(A + E)⊗e pseudo-Jahn–Teller model: lowest level of a sector

A level |s⟩ (σz = −1) and two degenerate levels |i⟩ (σz = +1) are mixed by two degenerate vibrations aᵢ. Their number of quanta, N = Σaᵢ†aᵢ, has no cut-off, and in units of one quantum
H = N + 1.5σz + 1.5Σᵢ(|s⟩⟨i| + |i⟩⟨s|)(aᵢ + aᵢ†).
Enclose the lowest energy E among the states that H connects to |s⟩ with no quanta.

Bounds are rounded outwards (lower ones down, upper ones up). Gaps, misses and percentage errors come from the printed numbers.

Rotations and reflections leave one state for each N: (Σaᵢ†²)ʲ on the starting state for N = 2j, and Σaᵢ†|i⟩⟨s| on that for N = 2j+1. Raising an |s⟩ state gives Σaᵢaᵢ† = N + 2 as the squared norm, and lowering it gives N. In this chain d(n) = ⟨n|H|n⟩ and β(n) = ⟨n−1|H|n⟩², counting sites from 0.
d(2j) = 2j − 1.5, β(2j) = 2.25(2j).
d(2j+1) = (2j+1) + 1.5 = 2j + 2.5, β(2j+1) = 2.25(2j+2).
Thus d = −1.5, 2.5, 0.5, 4.5, 2.5, 6.5, 4.5, 8.5, … and β = 0, 4.5, 4.5, 9, 9, 13.5, 13.5, 18, ….

For any weight q > 0, a link can lower the energy by at most qψ(n)² + (β/q)ψ(n−1)², by a completed square. So H ≥ diag R, with R(n) = d(n) − q(n) − β(n+1)/q(n+1) and q(0) = 0. The weights q(2j) = 2j and q(2j+1) = 2j+2 give
R(2j) = 2j − 1.5 − 2j − 2.25 = −3.75,
R(2j+1) = 2j + 2.5 − (2j+2) − 2.25 = −1.75.
So R = −3.75, −1.75, −3.75, −1.75, −3.75, … and E ≥ R(0) = −3.75.

Now keep sites 0 to 9 exact. For the tail, q(2j) = 0.75(2j) and q(2j+1) = 0.75(2j+2) give
R(2j) = 2j − 1.5 − 0.75(2j) − 3 = 0.5j − 4.5,
R(2j+1) = 2j + 2.5 − 0.75(2j+2) − 3 = 0.5j − 2.
Beyond site 9, R(n) ≥ R(10) = −2 ≥ x = −3.029, so there the pivots of H − x, eliminated inwards by p(n) = d(n) − x − β(n+1)/p(n+1), are at least q(n). From q(10) = 7.5, rounding down:
p(9): 13.529 − 22.5/7.5 → 10.529
p(8): 9.529 − 22.5/10.529 → 7.392
p(7): 11.529 − 18/7.392 → 9.093
p(6): 7.529 − 18/9.093 → 5.549
p(5): 9.529 − 13.5/5.549 → 7.096
p(4): 5.529 − 13.5/7.096 → 3.626
p(3): 7.529 − 9/3.626 → 5.046
p(2): 3.529 − 9/5.046 → 1.745
p(1): 5.529 − 4.5/1.745 → 2.95
p(0): 1.529 − 4.5/2.95 → 0.003
All are positive, so E ≥ −3.029. The state ψ = (50, −36, 44, −26, 22, −11, 7, −3, 2, −1) has Σψ² = 7076 and Σdψ² = −3750 + 3240 + 968 + 3042 + 1210 + 786.5 + 220.5 + 76.5 + 26 + 10.5 = 5830, and the links subtract 2(1800√4.5 + 1584√4.5 + 1144√9 + 572√9 + 242√13.5 + 77√13.5 + 21√18 + 6√18 + 2√22.5) ≥ 27245.3, so ⟨H⟩ ≤ (5830 − 27245.3)/7076 ≤ −3.026.

The coupling lowers the level by S = d(0) − E ≈ 1.53. Each row is a separate certificate, whose pivots keep more digits than the worked ones.
last site kept | lower (pivots) | upper (chain cut there) | gap/S | time
1 | −4.00 (tail) | −2.41 | 1.0 | 2 ms
3 | −3.50 (tail) | −2.87 | 0.41 | 3 ms
5 | −3.040 | −3.000 | 0.026 | 3 ms
8 | −3.0281 | −3.0266 | 9.8e-4 | 3 ms
11 | −3.0273892 | −3.0273793 | 6.5e-6 | 4 ms
14 | −3.027386606 | −3.027386554 | 3.4e-8 | 3 ms
(tail): set by the least R further out.

The bound −3.75 misses by 47% of S, of which 83% is ⟨R⟩ − R(0) and 17% the dropped squares. Uncertified, ⟨N⟩ ≈ 1.43 and ⟨σz⟩ ≈ −0.401.

Second-order perturbation theory about site 0 gives −1.5 − 4.5/4 ≈ −2.625, which is too high by 26% of S. Fourth order adds (4.5/4²)(4.5/4 − 4.5/2) ≈ −0.316, and the sum, −2.941, is too high by 5.6% of S.

With the couplings scaled by λ, new round weights, and the miss and S taken from each row's upper bound:
λ | bound from the least R | E | its miss/S
0.25 | −1.6875 | [−1.5716, −1.5715] | 162%
0.5 | −2.063 | [−1.803, −1.802] | 86%
1.5 | −7.13 | [−5.68, −5.67] | 35%
2 | −10.500 | [−9.559, −9.558] | 12%
3 | −21.750 | [−20.776, −20.775] | 5.1%